Frustrating spins 5/2 on a polyhedron of 6 triangles and 1 quadrilateral

All 6 sites have spin s = 5/2. H = Σ J Sᵢ·Sⱼ over 11 bonds:
J = 1 on 1–2, 1–3, 2–4, 2–6, 3–4, 3–5
J = x on 1–4, 2–3, 4–5, 4–6, 5–6
As x rises from 0, bound the first point x* at which the ground state's total spin changes.

Bounds are rounded outwards (lower ones down, upper ones up), and the intercepts and slopes of the states' lines are rounded up. Percentages come from the printed bounds.

Write H = A + xB. For x ≤ 0, Lieb–Mattis applies to the sublattices {1,4,5,6} and {2,3}, of spins 4×5/2 = 10 and 2×5/2 = 5, so S = 5. Let E be the lowest energy with S = 5, and F that of the other 15 sectors. Certified diagonalization (0.4 s) gives, at x = 0:
S | multiplets | energy ≥ | slope ⟨B⟩ ≤
1 | 315 | −34.422 | 5.100
2 | 475 | −36.517 | 9.488
3 | 575 | −38.493 | 15.145
4 | 609 | −40.373 | 22.050
5 | 581 | −42.168 | 30.195
6 | 505 | −37.793 | 30.239
7 | 405 | −32.675 | 30.245
8 | 300 | −26.799 | 30.236
The 8 sectors left out have energy ≥ −32.165.

Split B into solvable pieces, with S(…) summing spins:
  0.5 S(4,5,6)² ≥ 0.5×(1/2)×(3/2) = 0.375
  S₁·S₄ ≥ −(5/2)×(5/2 + 1) = −8.75
  S₂·S₃ ≥ −(5/2)×(5/2 + 1) = −8.75
Subtract the squares' s(s+1) terms, 1.5×8.75 = 13.125. So B ≥ 0.375 − 8.75 − 8.75 − 13.125 = −30.25. By Weyl, F ≥ −40.373 − 30.25x while E's state at x = 0 gives E ≤ −42.167 + 30.195x, so x* ≥ 1.794/60.445 ≥ 0.0296.

E and F are concave, so they lie above their chords and below their states' lines ⟨A⟩ + x⟨B⟩. The spin holds while one of E's lines is under F's chords, and has changed once one of F's lines is under E's chords. A coarse scan first finds the spin changed at x = 0.5, so start there.
x = 0.5: E ≥ −28.179 with line −38.84 + 21.324x, and F ≥ −32.785 (S = 2) with line −34.855 + 4.142x.
  −42.167 + 30.195x minus F's chord is −1.794 at 0 and 5.7155 at 0.5, so x* ≥ 0.5×1.794/7.5095 ≥ 0.11.
  S = 4's line from x = 0, −40.372 + 22.05x, minus E's chord is 1.796 at 0 and −1.168 at 0.5, so x* ≤ 0.5×1.796/2.964 ≤ 0.31.
x = 0.2: E ≥ −36.206 with line −42.062 + 29.289x, and F ≥ −36.073 (S = 4) with line −40.226 + 20.772x.
  [0, 0.2] is safe: at worst, at 0.2, −36.204 < −36.073.
  −42.062 + 29.289x minus F's chord is −0.1312 at 0.2 and 5.3675 at 0.5, so x* ≥ 0.2 + 0.3×0.1312/5.4987 ≥ 0.207.
  −40.226 + 20.772x minus E's chord is 0.1344 at 0.2 and −1.661 at 0.5, so x* ≤ 0.2 + 0.3×0.1344/1.7954 ≤ 0.223.
x = 0.23: E ≥ −35.33 with line −42.0111 + 29.0486x, and F ≥ −35.4539 (S = 4) with line −40.16 + 20.4614x.
  −42.0111 + 29.0486x minus F's chord is −0.12838 at 0.2 and 0.123978 at 0.23, so x* ≥ 0.2 + 0.03×0.12838/0.252358 ≥ 0.2152.
  −40.16 + 20.4614x minus E's chord is 0.13828 at 0.2 and −0.123878 at 0.23, so x* ≤ 0.2 + 0.03×0.13828/0.262158 ≤ 0.2159.

So 0.2152 ≤ x* ≤ 0.2159. The width is 0.33% of the lower end, and Weyl's bound reached 14% of that end. To first order in x, S = 4 would cross at (−40.373 + 42.168)/(30.195 − 22.05) ≈ 0.220. Classical spins start to cant near 0.205. Further diagonalization finds a ground state with S = 4 at x = 0.217; S = 2 at x = 0.5; S = 1 at x = 1, 1.5, 2 and 3; S = 2 at x = 5 and 10.